Order of two Bloch levels at X in a square lattice with plane group p4

A particle in the infinite continuum has H = −∇² + V, with

V = −0.6 C₁ + 0.5 C₂ + 0.4 C₃
C₁ = cos x + cos y
C₂ = cos 2x + cos 2y
C₃ = cos(2x + y) + cos(x − 2y)

Lengths are in units of a/2π and energies of (2πħ/a)²/2m, for a square of side a. Reciprocal vectors G = (h, j) have integer entries, and |G|² = h² + j².

At Bloch vector k = (1/2, 0), sector A is odd under (x, y) → (−x, −y). Sector B is even under (−x, −y). Bound their lowest levels, E_A and E_B, and Δ = E_B − E_A.

Bounds are rounded outwards (lower ones down, upper ones up). Percentages and bounds on Δ come from the printed numbers.

Term by term V ≥ −(0.6×2 + 0.5×2 + 0.4×2) = −3, and subdividing the cell proves V ≥ v = −1.63.

Sector A has symmetrized waves of kinetic energy 0.25, 1.25, 1.25, …, of which 15 are needed.

function | kinetic energy t | mean square
f₁ = sin(x/2) | 0.25 | 1/2
f₂ = sin(x/2 + y) | 1.25 | 1/2
f₃ = sin(x/2 − y) | 1.25 | 1/2
f₄ = sin(3x/2) | 2.25 | 1/2
f₅ = sin(3x/2 + y) | 3.25 | 1/2
f₆ = sin(3x/2 − y) | 3.25 | 1/2
f₇ = sin(x/2 + 2y) | 4.25 | 1/2
f₈ = sin(x/2 − 2y) | 4.25 | 1/2
f₉ = sin(5x/2) | 6.25 | 1/2
f₁₀ = sin(3x/2 + 2y) | 6.25 | 1/2
f₁₁ = sin(3x/2 − 2y) | 6.25 | 1/2
f₁₂ = sin(5x/2 + y) | 7.25 | 1/2
f₁₃ = sin(5x/2 − 2y) | 10.25 | 1/2
f₁₄ = sin(7x/2) | 12.25 | 1/2
f₁₅ = sin(7x/2 + y) | 13.25 | 1/2

C₁f₁ = −(1/2) f₁ + (1/2) f₂ + (1/2) f₃ + (1/2) f₄
C₂f₁ = −(1/2) f₄ + (1/2) f₇ + (1/2) f₈ + (1/2) f₉
C₃f₁ = −(1/2) f₅ − (1/2) f₈ + (1/2) f₁₁ + (1/2) f₁₂
Vf₁ = 0.3 f₁ − 0.3 f₂ − 0.3 f₃ − 0.55 f₄ − 0.2 f₅ + 0.25 f₇ + 0.05 f₈ + 0.25 f₉ + 0.2 f₁₁ + 0.2 f₁₂
C₁f₄ = (1/2) f₁ + (1/2) f₅ + (1/2) f₆ + (1/2) f₉
C₂f₄ = −(1/2) f₁ + (1/2) f₁₀ + (1/2) f₁₁ + (1/2) f₁₄
C₃f₄ = −(1/2) f₂ + (1/2) f₇ + (1/2) f₁₃ + (1/2) f₁₅
Vf₄ = −0.55 f₁ − 0.2 f₂ − 0.3 f₅ − 0.3 f₆ + 0.2 f₇ − 0.3 f₉ + 0.25 f₁₀ + 0.25 f₁₁ + 0.2 f₁₃ + 0.25 f₁₄ + 0.2 f₁₅

So f₁ has energy θ = 0.25 + 0.3 = 0.55, and squared couplings (after normalization) w₂ = 0.3² = 0.09, w₃ = 0.3² = 0.09, w₄ = 0.55² = 0.3025, w₅ = 0.2² = 0.04, w₇ = 0.25² = 0.0625, w₈ = 0.05² = 0.0025, w₉ = 0.25² = 0.0625, w₁₁ = 0.2² = 0.04 and w₁₂ = 0.2² = 0.04. Orthogonal to f₁ and f₄, H ≥ t + v ≥ 1.25 − 1.63 = −0.38. So E = −0.61 is a lower bound if the Schur complement of H − E on f₁ and f₄ is nonnegative. Each other function lowers that by at most the product of its couplings over t + v − E, which leaves 1/2 × [[a, b], [b, c]], with
a = 1.16 − 0.18/0.23 − 0.04/2.23 − 0.065/3.23 − 0.1025/5.23 − 0.04/6.23 ≥ 0.313
c = 2.86 − 0.04/0.23 − 0.18/2.23 − 0.04/3.23 − 0.215/5.23 − 0.04/9.23 − 0.0625/11.23 − 0.04/12.23 ≥ 2.538
|b| = |−0.55 − 0.06/0.23 − 0.06/2.23 − 0.05/3.23 + 0.025/5.23| ≤ 0.849
As a > 0 and ac ≥ b², E_A ≥ −0.61. From above, f₁ + u f₄ has energy (0.55 − 1.1 u + 2.25 u²)/(1 + u²), and u = 0.3 gives E_A ≤ 0.39.

Sector B starts at t = 0.25, 1.25, 1.25, …, of which 14 are needed.

function | t | mean square
g₁ = cos(x/2) | 0.25 | 1/2
g₂ = cos(x/2 + y) | 1.25 | 1/2
g₃ = cos(x/2 − y) | 1.25 | 1/2
g₄ = cos(3x/2) | 2.25 | 1/2
g₅ = cos(3x/2 + y) | 3.25 | 1/2
g₆ = cos(3x/2 − y) | 3.25 | 1/2
g₇ = cos(x/2 + 2y) | 4.25 | 1/2
g₈ = cos(x/2 − 2y) | 4.25 | 1/2
g₉ = cos(5x/2) | 6.25 | 1/2
g₁₀ = cos(3x/2 − 2y) | 6.25 | 1/2
g₁₁ = cos(5x/2 + y) | 7.25 | 1/2
g₁₂ = cos(x/2 + 3y) | 9.25 | 1/2
g₁₃ = cos(x/2 − 3y) | 9.25 | 1/2
g₁₄ = cos(5x/2 + 2y) | 10.25 | 1/2

C₁g₁ = (1/2) g₁ + (1/2) g₂ + (1/2) g₃ + (1/2) g₄
C₂g₁ = (1/2) g₄ + (1/2) g₇ + (1/2) g₈ + (1/2) g₉
C₃g₁ = (1/2) g₅ + (1/2) g₈ + (1/2) g₁₀ + (1/2) g₁₁
Vg₁ = −0.3 g₁ − 0.3 g₂ − 0.3 g₃ − 0.05 g₄ + 0.2 g₅ + 0.25 g₇ + 0.45 g₈ + 0.25 g₉ + 0.2 g₁₀ + 0.2 g₁₁
C₁g₂ = (1/2) g₁ + (1/2) g₃ + (1/2) g₅ + (1/2) g₇
C₂g₂ = (1/2) g₃ + (1/2) g₆ + (1/2) g₁₁ + (1/2) g₁₂
C₃g₂ = (1/2) g₄ + (1/2) g₆ + (1/2) g₁₃ + (1/2) g₁₄
Vg₂ = −0.3 g₁ − 0.05 g₃ + 0.2 g₄ − 0.3 g₅ + 0.45 g₆ − 0.3 g₇ + 0.25 g₁₁ + 0.25 g₁₂ + 0.2 g₁₃ + 0.2 g₁₄

Here θ = 0.25 − 0.3 = −0.05, and w₂ = 0.3² = 0.09, w₃ = 0.3² = 0.09, w₄ = 0.05² = 0.0025, w₅ = 0.2² = 0.04, w₇ = 0.25² = 0.0625, w₈ = 0.45² = 0.2025, w₉ = 0.25² = 0.0625, w₁₀ = 0.2² = 0.04 and w₁₁ = 0.2² = 0.04. Keeping g₁ and g₂, with E = −0.618 below 1.25 − 1.63:
a = 0.568 − 0.09/0.238 − 0.0025/1.238 − 0.04/2.238 − 0.265/3.238 − 0.1025/5.238 − 0.04/6.238 ≥ 0.0621
c = 1.868 − 0.0025/0.238 − 0.04/1.238 − 0.2925/2.238 − 0.09/3.238 − 0.0625/6.238 − 0.1025/8.238 − 0.04/9.238 ≥ 1.6399
|b| = |−0.3 − 0.015/0.238 + 0.01/1.238 + 0.06/2.238 + 0.075/3.238 − 0.05/6.238| ≤ 0.313
As a > 0 and ac ≥ b², E_B ≥ −0.618. From above, g₁ + u g₂ has energy (−0.05 − 0.6 u + 1.25 u²)/(1 + u²), and u = 0.22 gives E_B ≤ −0.115.

So far −1.008 ≤ Δ ≤ 0.495, which leaves the order open. Now let P project on a sector's n functions of least kinetic energy, listed above or not. Ritz's upper bound ignores the rest. Schur's lower bound keeps the couplings to them, but lowers V to −1.63 among them. Aronszajn's lowers W = V + 1.63 ≥ 0 to WP(PWP)⁻¹PW, and also bounds the second level, which Temple's inequality needs.

sector | n | Ritz (upper) | Schur | Aronszajn | Temple | (upper − best lower)/splitting | time
A | 1 | 0.55 | −0.60 | −0.48 | no bound | 250% | 3 ms
A | 3 | 0.41 | −0.13 | −0.04 | −12.03 | 109% | 3 ms
A | 8 | 0.185 | 0.151 | 0.153 | −0.355 | 7.8% | 3 ms
A | 19 | 0.1601 | 0.1583 | 0.1584 | 0.1057 | 0.41% | 4 ms
A | 43 | 0.15855260 | 0.15855172 | 0.15855173 | 0.15847843 | 0.00021% | 6 ms
B | 1 | −0.05 | −0.72 | −0.61 | no bound | 136% | 3 ms
B | 3 | −0.17 | −0.29 | −0.28 | −0.71 | 27% | 3 ms
B | 8 | −0.224 | −0.263 | −0.260 | −0.391 | 8.7% | 3 ms
B | 19 | −0.25393 | −0.25416 | −0.25415 | −0.25659 | 0.053% | 4 ms
B | 43 | −0.25413473 | −0.25413491 | −0.25413490 | −0.25413880 | 4.1×10⁻⁵% | 7 ms

Hence −0.41268750 ≤ Δ ≤ −0.41268646, and B is lower. Among all the levels at this k (uncertified), E_A is band 2 and E_B is band 1.

First-order perturbation theory gives Δ = −0.6. Second order gives 0.55 − 0.18/1 − 0.3025/2 − 0.04/3 − 0.065/4 − 0.1025/6 − 0.04/7 ≈ 0.1664 for A, which is provably too high, by about 1.9% of |Δ|. For B it gives −0.05 − 0.18/1 − 0.0025/2 − 0.04/3 − 0.265/4 − 0.1025/6 − 0.04/7 ≈ −0.3336, which is provably too low, by about 19% of |Δ|.

Against E_B ≈ −0.25413, at n = 8 the Ritz value, −0.22407, is 0.03006 too high and the Schur bound, −0.26209, is 0.00796 too low. The omitted part of the state has mean kinetic energy 6.7 and mean potential −0.3 (uncertified), where the bound assumes −1.63. Giving every omitted function the least of their kinetic energies, 6.25, makes the Schur bound −0.26607, which multiplies its error by 1.5. Using the floor −3 instead makes the Schur bound −0.27548, which multiplies its error by 2.7.